Sharing out the kinetic energy in H₈⁷⁺ as a piece of the triangular lattice

Nuclei 1–8, each of charge 1, are fixed in the xy plane at (0,1), (0,3), (1,0), (1,2), (3,0), (3,2), (4,1) and (4,3), with x in units of 0.5 and y in units of 0.5√3. An electron in ℝ³, at distances r₁, …, r₈ from them, has H = −½Δ − 1/r₁ − … − 1/r₈ in atomic units. How well do fragments of fewer than 8 nuclei bound its ground energy E from below?

Bounds are rounded outwards (lower ones down, upper ones up). Gaps, and the percentages of them closed, come from the printed bounds.

The point group C₂v makes the sites within {1,7}, {2,8}, {3,5} and {4,6} equivalent. The distances are
site | to 1 | to 2 | to 3 | to 4 | to 5 | to 6 | to 7 | to 8
1 | 0 | 1.73 | 1 | 1 | 1.73 | 1.73 | 2 | 2.65
2 | 1.73 | 0 | 2.65 | 1 | 3 | 1.73 | 2.65 | 2
3 | 1 | 2.65 | 0 | 1.73 | 1 | 2 | 1.73 | 3
4 | 1 | 1 | 1.73 | 0 | 2 | 1 | 1.73 | 1.73

If H is an average of Hamiltonians with charges on fewer sites, E is at least the average of their ground energies, since H's ground state is a trial state for each of these fragments. If each fragment's weight is shared among its images under C₂v, it's enough to match the total charges 2 on {1,7}, 2 on {2,8}, 2 on {3,5} and 2 on {4,6}. Single atoms do best with charge 8 each and the weights 1/4, 1/4, 1/4 and 1/4, which gives E ≥ −32. For more sites, a search with linear programs picks weights, and charges in steps of 0.5. Beyond pairs it skips some sets of sites, favouring the most spread out. Pairs are certified in spheroidal coordinates, larger fragments by Birman–Schwinger.

With nearest-neighbour pairs:
−½Δ − 4/r₁ − 4/r₃ (sites 1 apart) ≥ −12.74, weight 1/2
−½Δ − 4/r₂ − 4/r₄ (sites 1 apart) ≥ −12.74, weight 1/2
The charges add up: (1/2)(4) = 2 on {1,7}; (1/2)(4) = 2 on {2,8}; (1/2)(4) = 2 on {3,5}; (1/2)(4) = 2 on {4,6}. So E ≥ −(1/2)(12.74) − (1/2)(12.74) ≥ −12.74.

With all pairs:
−½Δ − 4/r₁ − 4/r₈ (sites 2.65 apart) ≥ −9.52, weight 1/2
−½Δ − 4/r₃ − 4/r₆ (sites 2 apart) ≥ −10.05, weight 1/2
The charges add up: (1/2)(4) = 2 on {1,7}; (1/2)(4) = 2 on {2,8}; (1/2)(4) = 2 on {3,5}; (1/2)(4) = 2 on {4,6}. So E ≥ −(1/2)(9.52) − (1/2)(10.05) ≥ −9.79.

With triples:
−½Δ − 2.5/r₁ − 2.5/r₄ − 3/r₇ (sites 1, 2, 1.73 apart) ≥ −7.94, weight 1/4
−½Δ − 2.5/r₁ − 2.5/r₅ − 2.5/r₈ (sites 1.73, 2.65, 2.65 apart) ≥ −5.79, weight 1/4
−½Δ − 2.5/r₂ − 2.5/r₃ − 2.5/r₆ (sites 2.65, 1.73, 2 apart) ≥ −6.02, weight 1/4
−½Δ − 3/r₂ − 3/r₃ − 3/r₆ ≥ −7.90, weight 1/4
The charges add up: (1/4)(5.5) + (1/4)(2.5) = 2 on {1,7}; (1/4)(2.5) + (1/4)(2.5) + (1/4)(3) = 2 on {2,8}; (1/4)(2.5) + (1/4)(2.5) + (1/4)(3) = 2 on {3,5}; (1/4)(2.5) + (1/4)(2.5) + (1/4)(3) = 2 on {4,6}. So E ≥ −(1/4)(7.94) − (1/4)(5.79) − (1/4)(6.02) − (1/4)(7.90) ≥ −6.92.

With quadruples:
−½Δ − 2/r₁ − 2/r₂ − 2/r₅ − 2/r₆ (sites 1.73, 1.73, 1.73, 3, 1.73, 1.73 apart) ≥ −5.97, weight 1
Its images average to H, so E ≥ −5.97.

All 8 nuclei together, with 11 Sturmian shells each, give −5.6975 ≤ E ≤ −5.6912 in 1.7 s. Gaps are measured from −5.6912.
fragments | site sets tried | lower | gap/(−E) | previous gap closed | added time
atoms | 4 | −32 | 462% | – | –
nearest-neighbour pairs | 5 | −12.74 | 124% | 73% | 80 ms
all pairs | 16 | −9.79 | 72% | 42% | 0.3 s
triples | 16 | −6.92 | 22% | 70% | 22 s
quadruples | 14 | −5.97 | 4.9% | 77% | 15 s

By weight, the chosen pairs are 2.33 apart, against 1.78 over all 28 pairs. Searching again without one pair and its equivalents takes −9.79 to −9.88 for {1,8} and −9.88 for {3,6}. The pair bound lets each fragment choose its own state, with these uncertified moments:
state | ⟨−½Δ⟩ | ⟨1/r⟩ at 1,7 | ⟨1/r⟩ at 2,8 | ⟨1/r⟩ at 3,5 | ⟨1/r⟩ at 4,6
{1,8}, charges 4, 4 | 7.96 | 2.19 | 2.19 | – | –
{3,6}, charges 4, 4 | 7.79 | – | – | 2.23 | 2.23
all 8 | 1.2 | 0.895 | 0.638 | 0.739 | 1.19
On average they pay 7.88 of kinetic energy for 17.7 of attraction, where the real state pays 1.2 for 6.9.

The nuclei repel by at least 17.95, so the −12.74 from nearest-neighbour pairs, unlike the atoms' bound, puts this geometry above −0.5, the energy of hydrogen and 7 distant bare nuclei.